Ising network of six spins with a mode that reaches one spin

With Pauli matrices X, Y, Z, and no cut-off on the quanta, whose energy is the unit,
H = h + a†a + gV(a + a†), g = 1,
h = X₁ + X₂ + X₃ + X₄ + X₅ + X₆ + Z₁Z₂ + Z₁Z₄ + Z₂Z₃ + Z₂Z₄ + Z₂Z₅ + Z₂Z₆ + Z₃Z₄ + Z₃Z₅ + Z₄Z₅ + Z₄Z₆ + Z₅Z₆,
V = Z₁.
Enclose the lowest energy E.

Bounds are rounded outwards (lower ones down, upper ones up). Gaps come from the printed numbers.

h has the lowest level −7.728. With |A|² = A†A, dropping |a + gV|² leaves h − V² ≥ −8.728, where
V² = 1.
The bound ignores the commutators
C = [h, V] = −2iY₁,
D = [V, C] = −4X₁,
C†C = 4.

Eigenstates have ⟨[H, Va]⟩ = ⟨(C − V)a − gV²⟩ = 0. Adding cg times this and its adjoint turns the square into |a + g(1 − c)V − gcC|², and leaves h − g²[(1 + c²)V² − c(1 − c)D + c²C†C]. Its lowest level, a lower bound on E for any c, is at least −8.610 at c = 0.05, −8.539 at 0.1, −8.516 at 0.15, −8.537 at 0.2 and −8.599 at 0.25 (near the best of eleven values tried, 20 ms in all). For c = 0.15 the operator is
h − 1.0225V² + 0.1275D − 0.0225C†C = −1.1125 + 0.49X₁ + X₂ + X₃ + X₄ + X₅ + X₆ + Z₁Z₂ + Z₁Z₄ + Z₂Z₃ + Z₂Z₄ + Z₂Z₅ + Z₂Z₆ + Z₃Z₄ + Z₃Z₅ + Z₄Z₅ + Z₄Z₆ + Z₅Z₆.

The adiabatic bound works with the coordinate q = (a + a†)/2 instead. The zero-point energy of an oscillator of frequency κ gives a†a ≥ (1 − κ²)q² − (1 − κ)/2, and what is left can be minimized at each q. The lowest level of h + 2qV is concave in q, so it lies above its chords, and its slope is at most 2 in size. At q = 0, ±0.2, …, ±1.2 it is at least −7.728, −7.91, −8.235, −8.593, −8.965, −9.345, −9.729. With κ = 0.25 the worst piece is −7.425 − 1.92q + 0.9375q² − 0.375, at q ≈ 1.024, so E ≥ −8.784. A finer and wider grid gives −8.783 at κ = 0.25, and a coherent state at q = 0.95 gives E ≤ −8.346.

Ritz gives −8.154 with 1 quantum, −8.314 with 2, −8.3991 with 4 and −8.4059555 with 8. From below, E ≥ x if every 64×64 pivot Fₙ = h + n − x − (n + 1)g²VFₙ₊₁⁻¹V is positive, where a completed square shows Fₙ ≥ n/2 for large n. With that and Ritz at 19 quanta, E is in [−8.4059594, −8.4059593] (80 ms). Relative to the shift from h's level (≈ 0.678) the gaps are 47% (square), 16% (commutator) and 56% (adiabatic).

uncertified means | h | D
lowest level at c = 0 | −7.73 | 2.86
at c = 0.15 | −7.68 | 2.17
Ritz state, with ⟨a†a⟩ ≈ 0.74 | −7.50 | 1.51

As g varies, with the lower bounds on the left:
g | square | commutator (c) | adiabatic (κ) | E | coherent state
0.25 | −7.791 | −7.775 (0.2) | −7.817 (0.85) | [−7.762, −7.761] | −7.727
0.5 | −7.978 | −7.917 (0.2) | −8.037 (0.6) | [−7.869, −7.868] | −7.751
0.75 | −8.291 | −8.160 (0.15) | −8.356 (0.4) | [−8.073, −8.072] | −7.966
1 | −8.728 | −8.516 (0.15) | −8.783 (0.25) | [−8.406, −8.405] | −8.346
1.5 | −9.978 | −9.625 (0.1) | −10.005 (0.1) | [−9.544, −9.543] | −9.532
2 | −11.728 | −11.333 (0.05) | −11.737 (0.05) | [−11.255, −11.254] | −11.251